A parabolic quantum dot with Rashba coupling in a magnetic field

An electron in the continuum plane has H = ½π² + 18r² + (σ_xπ_y − σ_yπ_x) − 0.1σ_z, with π = p + 1.75(−y, x) for a field B = 3.5, Pauli matrices σ and ħ = m = e = 1. Enclose E, the second level with J = L_z + σ_z/2 = −3/2.

Bounds, including intermediate ones, are rounded outwards (lower ones down, upper ones up). Relative gaps and percentages come from the printed numbers.

The Fock–Darwin frequencies are Ω = √(36 + 3.0625) = 6.25 and Ω ± B/2 = 8 and 4.5. With n₊ and n₋ circular quanta, L_z = n₊ − n₋ and the energy is 6.25 + 8n₊ + 4.5n₋ − 0.1σ_z. The coupling raises n₊ while turning ↑ to ↓, with the squared element (1·8)²(n₊ + 1)/6.25 = 10.24(n₊ + 1), and raises n₋ while turning ↓ to ↑, with 3.24(n₋ + 1). The sector is a chain with energies aᵢ and bonds bᵢ from i to i + 1:
i | n₊, n₋, spin | aᵢ | bᵢ²
0 | 0, 1, ↓ | 10.85 | 6.48
1 | 0, 2, ↑ | 15.15 | 10.24
2 | 1, 2, ↓ | 23.35 | 9.72
3 | 1, 3, ↑ | 27.65 | 20.48
4 | 2, 3, ↓ | 35.85 | 12.96
5 | 2, 4, ↑ | 40.15 | 30.72
6 | 3, 4, ↓ | 48.35 | 16.2
7 | 3, 5, ↑ | 52.65 | 40.96

Cutting the chain gives upper bounds. For lower bounds, Cauchy–Schwarz trades each bond b of the tail for shifts −w and −b²/w of its two sites. If the tail then stays above ε, there are at most as many levels below ε as negative pivots dᵢ = aᵢ − ε − bᵢ²/dᵢ₊₁.

Keep 3 sites, with w alternating between 0.86 and 1.1 from b₂ on. Site 3 becomes 27.65 − 1.1 − 9.72/0.86 ≥ 15.24, and site 4 becomes 35.85 − 0.86 − 20.48/1.1 ≥ 16.37. Every two sites these rise by 8.7 and 3.2. At ε = 15.22:
  d₂ = 8.13 − 0.86 ≈ 7.27
  d₁ = −0.07 − 10.24/7.27 ≈ −1.4785
  d₀ = −4.37 + 6.48/1.4785 ≈ 0.013
With one negative pivot, E ≥ 15.22. The plain cut at ε = 15.33 has
  d₂ = 8.02
  d₁ = −0.18 − 10.24/8.02 ≈ −1.4568
  d₀ = −4.48 + 6.48/1.4568 ≈ −0.032
With two negative pivots, E ≤ 15.33.

Keep 6 sites, with w alternating between 0.97 and 0.45 from b₅ on. Site 6 becomes 48.35 − 0.45 − 30.72/0.97 ≥ 16.2298969, and site 7 becomes 52.65 − 0.97 − 16.2/0.45 ≥ 15.6800000. Every two sites these rise by 1.9 and 5.3. At ε = 15.2238043:
  d₅ = 24.9261957 − 0.97 ≈ 23.956196
  d₄ = 20.6261957 − 12.96/23.956196 ≈ 20.0852083
  d₃ = 12.4261957 − 20.48/20.0852083 ≈ 11.4065399
  d₂ = 8.1261957 − 9.72/11.4065399 ≈ 7.27405297
  d₁ = −0.0738043 − 10.24/7.27405297 ≈ −1.481547692
  d₀ = −4.3738043 + 6.48/1.481547692 ≈ 0.00000023
With one negative pivot, E ≥ 15.2238043. The plain cut at ε = 15.2238144 has
  d₅ = 24.9261856
  d₄ = 20.6261856 − 12.96/24.9262 ≈ 20.10625
  d₃ = 12.4261856 − 20.48/20.10625 ≈ 11.4075969
  d₂ = 8.1261856 − 9.72/11.4075969 ≈ 7.27412183
  d₁ = −0.0738144 − 10.24/7.27412183 ≈ −1.481544465
  d₀ = −4.3738144 + 6.48/1.481544465 ≈ −0.00000035
With two negative pivots, E ≤ 15.2238144.

In exact arithmetic, with gaps relative to the oscillator energy 6.25:
sites | first w | lower | upper | relative gap | seconds
2 | 1.5 | 15.1 | 16.4 | 0.21 | 0.04
3 | 0.86 | 15.22 | 15.33 | 0.018 | 0.04
4 | 1.1 | 15.2230 | 15.2326 | 0.0015 | 0.04
5 | 0.55 | 15.22380 | 15.22406 | 4.2e-5 | 0.04
6 | 0.97 | 15.2238043 | 15.2238144 | 1.6e-6 | 0.04
8 | 0.91 | 15.2238046710 | 15.2238046745 | 5.6e-10 | 0.04

The eigenstate's weights on sites 0 to 5 are about 0.2189, 0.6462, 0.1251, 0.0093, 4.7e-4 and 1.1e-5 (uncertified). They give ⟨σ_z⟩ ≈ 0.311. Second-order perturbation theory from site 1 gives 15.15 + 6.48/4.3 − 10.24/8.2 ≈ 15.408, which is above the best upper bound by 2.9% of 6.25.

The lowest level at six values of J:
J | without the coupling | lower | upper
3/2 | 14.15 | 12.10237 | 12.10238
1/2 | 6.15 | 5.02138 | 5.02139
−1/2 | 6.35 | 5.59020 | 5.59021
−3/2 | 10.85 | 9.51705 | 9.51706
−5/2 | 15.35 | 13.53650 | 13.53651
−7/2 | 19.85 | 17.61414 | 17.61415
Of these, J = 1/2 is the lowest. Any other J has n₊ ≥ 2 or n₋ ≥ 4, so its quanta carry at least 16. Completing squares with a share 0.3 of that energy absorbs the coupling, and leaves at least 6.25 + 0.7·16 + min(−0.1 − 1.28/0.3, 0.1 − 0.72/0.3) ≥ 13.083, so J = 1/2 is the ground state.